Classical Heisenberg spins on the simple cubic lattice, with J₁, J₂ and J₅

The infinite simple cubic lattice consists of the integer points (x, y, z), with metric R² = x² + y² + z². Each site has a classical unit vector S in three dimensions, and H = Σ J Sᵢ·Sⱼ, counting each pair once, with couplings labelled by symmetry class.

class | R² | example | pairs per site
1 | 1 | (0,0,0) to (1,0,0) | 3
2 | 2 | (0,0,0) to (1,1,0) | 6
5 | 5 | (0,0,0) to (2,1,0) | 12

Bound the ground-state energy per site, E₀, for (J₁, J₂, J₅) = (−3, −2, 1), (−10, 6, 1), (6, 1, 2) and (−3, 1, 2).

Decimal bounds are rounded outwards (lower ones down, upper ones up). Gaps come from the printed bounds.

The Luttinger–Tisza method relaxes |S| = 1 on every site to ⟨|S|²⟩ = 1 on average. The energy is then a quadratic form in Fourier modes, so E₀ ≥ min λ(k), where λ is Λ = ½ Σ J e^(ik·r), summed over the separations r. Here k·r = ux + vy + wz.
Λ = J₁(cos u + cos v + cos w) + 2J₂(cos u cos v + cos u cos w + cos v cos w) + 2J₅(cos 2u cos v + cos 2u cos w + cos u cos 2v + cos u cos 2w + cos 2v cos w + cos v cos 2w)

Symmetric points of the zone give:
k₁ = (0°, 0°, 0°): 3J₁ + 6J₂ + 12J₅
k₂ = (180°, 0°, 0°): J₁ − 2J₂ + 4J₅
k₃ = (180°, 180°, 0°): −J₁ − 2J₂ − 4J₅
k₄ = (180°, 180°, 180°): 6J₂ − 3J₁ − 12J₅

For (−3, −2, 1), in terms of each class's mean C = ⟨Sᵢ·Sⱼ⟩, the energy per site is E = −9C₁ − 12C₂ + 12C₅ ≥ −33. A squared sum of the spins a, b, c, … of a cluster is never negative, and averaging it over the cluster's symmetry images constrains these means. Brackets give the classes of its pairs. Elaborate squares can do better than simple ones, but are listed only where they match the best bound from λ.
On the parallelogram a (−1,0,0), b (0,0,0), c (0,1,0), d (1,1,0) [ab, bc, cd in class 1; ac, bd in 2; ad in 5], ⟨|2a − b − c + 2d|²⟩ = 10 − 6C₁ − 8C₂ + 8C₅, so L₁ = 5 − 3C₁ − 4C₂ + 4C₅ ≥ 0. So E + 15 = 3L₁ ≥ 0.
In floating point, λ = −9, 5, 3, −15 at the symmetric points. The least found is −15, at k₄.
Collinear spins at azimuth k·r on the site at r, with k = (180°, 180°, 180°), all at polar angle 90° (as whenever none is given), have C = (−1, 1, −1) and E = −15. So E₀ = −15. Relative to the size of the upper bound, the gaps were 120% (bonds) and 0 (squares). The lower bound used only ⟨|S|²⟩ = 1, so it holds for every mode. The uniform mode has eigenvalue −9, so at magnetization M, E ≥ −15 + 6M², and a field h ≥ 12, which adds −hM, saturates the spins.

For (−10, 6, 1), E = −30C₁ + 36C₂ + 12C₅ ≥ −78.
On the 6-site cluster a (0,0,−1), b (0,−1,0), c (−1,0,0), d (1,1,0), e (1,0,1), f (0,1,1) [ab, ac, bc, de, df, ef in 2; ad, be, cf in a further class 3, with R² = 3; ae, af, bd, bf, cd, ce in 5], ⟨|a + b + c + d + e + f|²⟩ = 6 + 12C₂ + 12C₅ + 6C₃, so 1 + 2C₂ + 2C₅ + C₃ ≥ 0. On a (0,0,0), b (1,0,0), c (0,1,0), d (1,1,0), e (0,0,1), f (1,0,1), g (0,1,1) [ab, ac, ae, bd, bf, cd, cg, ef, eg in 1; ad, af, ag, bc, be, ce, df, dg, fg in 2; bg, cf, de in 3], ⟨|2a − b − c + d − e + f + g|²⟩ = 10 − 24C₁ + 24C₂ − 6C₃, so 5 − 12C₁ + 12C₂ − 3C₃ ≥ 0. Adding these two with weights 3 and 1 cancels C₃ and leaves 8 − 12C₁ + 18C₂ + 6C₅ ≥ 0, or L₂ = 4 − 6C₁ + 9C₂ + 3C₅ ≥ 0.
On a (0,0,−1), b (0,−1,0), c (−1,0,0), d (0,0,0), e (1,1,0), f (1,0,1), g (0,1,1) [ad, bd, cd in 1; ab, ac, bc, de, df, dg, ef, eg, fg in 2; ae, bf, cg in 3; af, ag, be, bg, ce, cf in 5], ⟨|2a + 2b + 2c − d + e + f + g|²⟩ = 16 − 12C₁ + 24C₂ + 24C₅ + 12C₃, so 4 − 3C₁ + 6C₂ + 6C₅ + 3C₃ ≥ 0. On a (0,0,0), b (1,0,0), c (0,1,0), d (1,1,0), e (0,0,1), f (1,0,1), g (0,1,1) [ab, ac, ae, bd, bf, cd, cg, ef, eg in 1; ad, af, ag, bc, be, ce, df, dg, fg in 2; bg, cf, de in 3], ⟨|3a − 2b − 2c + d − 2e + f + g|²⟩ = 24 − 60C₁ + 48C₂ − 12C₃, so 2 − 5C₁ + 4C₂ − C₃ ≥ 0. Adding these two with weights 1 and 3 cancels C₃ and leaves 10 − 18C₁ + 18C₂ + 6C₅ ≥ 0, or L₃ = 5 − 9C₁ + 9C₂ + 3C₅ ≥ 0. So E + 18 = 2L₂ + 2L₃ ≥ 0.
Here λ = 18, −18, −6, 54 at the symmetric points. The least found is −18, at k₂.
Collinear spins with k = (180°, 0°, 0°) have C = (1/3, −1/3, 1/3) and E = −18. So E₀ = −18. The gaps were 333% (bonds) and 0 (squares).

For (6, 1, 2), E = 18C₁ + 6C₂ + 24C₅ ≥ −48.
On (0,0,0), (2,1,0), (1,2,0) [bc in 2; ab, ac in 5], ⟨|2a + b + c|²⟩ = 6 + 2C₂ + 8C₅, so L₄ = 3 + C₂ + 4C₅ ≥ 0. So E + 36 = 6L₄ + 18(1 + C₁) ≥ 0.
Here λ = 48, 12, −16, −36 at the symmetric points. The least found is −36, at k₄.
Collinear spins with k = (180°, 180°, 180°) have C = (−1, 1, −1) and E = −36. So E₀ = −36. The gaps were 33% (bonds) and 0 (squares).

For (−3, 1, 2), E = −9C₁ + 6C₂ + 24C₅ ≥ −39.
On a (−1,−1,0), b (0,0,0), c (1,0,0), d (0,1,0) [bc, bd in 1; ab, cd in 2; ac, ad in 5], L₅ = ⟨|2a − b + c + d|²⟩ = 7 − 4C₁ − 2C₂ + 8C₅ ≥ 0.
On a (−1,0,0), b (0,0,0), c (1,0,0), d (0,2,0), e (0,0,1) [ab, bc, be in 1; ae, ce in 2; ac, bd in a further class 4, with R² = 4; ad, cd, de in 5], L₆ = ⟨|a − b + c + d + e|²⟩ = 5 − 6C₁ + 4C₂ + 6C₅ ≥ 0. So E + 1305/68 = (105/34)L₄ + (45/68)L₅ + (18/17)L₆ ≥ 0.
Here λ = 21, 3, −7, −9 at the symmetric points. A numerical search suggests the line k = (q, q, 0). Along it, with t = cos q, λ = 16t³ + 18t² − 2t − 11, which is least at t = 0.0520. The least found is −11.0531, at k = (87°, 87°, 0°). A grid of N steps along each reciprocal period misses at most B(2π/N)²/8, where B sums bounds on Λ's second derivatives in those phases. With B = 141, the grids N = 8, 64, 8192 (refined only where needed, in interval arithmetic) have the least λ = −11, −11.0212, −11.05308, and so prove E₀ ≥ −21.9, −11.20, −11.0531, in 0.3 s.
Coplanar spins with k = (0°, 87°, 87°) have C = (0.36822, 0.03580, −0.33141) and E ≤ −11.0530. So −11.0531 ≤ E₀ ≤ −11.0530. The gaps were 253% (bonds), 74% (squares) and 0.00090% (Luttinger–Tisza, all from the grid and rounding).